Six quantum particles joined as a network of 6 bonds: bounds from springs

Six distinguishable particles of mass 1, except that numbers 1 and 3 have mass 4, move in the three-dimensional continuum at zero total momentum. They are bonded along 12, 15, 23, 26, 34, 45, and H = Σpᵢ²/2mᵢ + Σ_bonds v(r), with ħ = 1. Bound the ground-state energy E for v = −1/r and v = r.

Bounds are rounded outwards (lower ones down, upper ones up), and the constants in their formulas in the safe direction. Percentages come from the printed numbers.

If the kinetic energy is at least Σap², with each p conjugate to its bond, then E is at least the sum of the lowest levels e(a) of ap² + v. The naive split divides each particle's 1/2m equally among its bonds. Any springs kr²/2 on the bonds give a split that wastes nothing: if their ground state has ⟨r²⟩ = (3/2)D on a bond, then a = kD²/2 and p = Σₗ⟨rₗ·r⟩pₗ/⟨r²⟩ (optimized Hall–Post). In the tables D, a and e are rounded down in turn, and sums count each bond of a row. For k = 1 the normal modes' z = ω² solve (4z² − 14z + 5)(4z³ − 22z² + 31z − 12) = 0, and are 0.4037, 0.6563, 1.284, 3.096, 3.560, so Σω = ΣD ≈ 6.225.
bonds | naive a | D | a
12, 23 | 1/16 + 1/6 = 11/48 | 0.89355 | 0.39921
15, 34 | 1/16 + 1/4 = 5/16 | 0.95748 | 0.45838
26 | 1/6 + 1/2 = 2/3 | 1.31441 | 0.86383
45 | 1/4 + 1/4 = 1/2 | 1.20852 | 0.73026

For v = −1/r, scaling gives e(a) = −0.25/a. The best springs obey k ∝ 1/D^(3/2), solved by iteration (0.06 s) and rounded.
bond | naive e | e at k = 1 | tuned k | D | a | e
12 (×2) | −1.0910 | −0.6263 | 1 | 0.9412 | 0.4429 | −0.5645
15 (×2) | −0.8000 | −0.5454 | 0.74 | 1.1484 | 0.4879 | −0.5125
26 | −0.3750 | −0.2895 | 0.2 | 2.7396 | 0.7505 | −0.3332
45 | −0.5000 | −0.3424 | 0.41 | 1.7089 | 0.5986 | −0.4177
Summing over bonds gives E ≥ −4.6570 (naive), −2.9753 (k = 1) and −2.9049 (tuned k). Parabolas α + 0.127 kr²/2 that touch v lie above it, so envelope theory gives Σα + (3/2)Σω ≤ −3.8729 + 7.2463 × √0.127, and E ≤ −1.2905. A Gaussian with variances sD has ⟨H⟩ ≤ 1.8116/s − 4.2262/√s, so E ≤ −2.4647 at s = 0.735. Write it as exp(−ρ²/4s). Any function of this hyperradius ρ sees at most −0.48310∇² − 15.533/ρ in 15 dimensions, the operator that reproduces those terms, so E ≤ −2.5481. A sum of 50 Gaussians reaches −2.7688 (10 s).
Thus −2.9049 ≤ E ≤ −2.7688. Relative to the best upper bound, the three splits fall short by 68%, 7.5% and 4.9%, and the envelope misses by 53%. Tuning the springs closes 34% of the gap left at k = 1.

For v = r, scaling gives e(a) ≥ 2.3381 a^(1/3). The best springs obey k ∝ 1/√D, solved by iteration (0.05 s) and rounded.
bond | naive e | e at k = 1 | tuned k | D | a | e
12 (×2) | 1.430 | 1.72159 | 1 | 0.90281 | 0.40753 | 1.73346
15 (×2) | 1.586 | 1.80276 | 0.96 | 0.98559 | 0.46626 | 1.81303
26 | 2.042 | 2.22675 | 0.78 | 1.47374 | 0.84704 | 2.21223
45 | 1.855 | 2.10550 | 0.83 | 1.30045 | 0.70183 | 2.07781
Summing over bonds gives E ≥ 9.929 (naive), 11.38095 (k = 1) and 11.38302 (tuned k). Parabolas α + 0.817 kr²/2 that touch v lie above it, so envelope theory gives Σα + (3/2)Σω ≤ 4.021 + 8.891 × √0.817, and E ≤ 12.058. A Gaussian with variances sD has ⟨H⟩ ≤ 2.2226/s + 9.9580 √s, so E ≤ 11.4158 at s = 0.584. Functions of its hyperradius see at most −0.59270∇² + 2.6144 ρ in 15 dimensions, so E ≤ 11.4076. A sum of 50 Gaussians reaches 11.3908 (15 s).
Thus 11.38302 ≤ E ≤ 11.3908. Relative to the best upper bound, the three splits fall short by 13%, 0.086% and 0.068%, and the envelope misses by 5.9%. Tuning the springs closes 21% of the gap left at k = 1.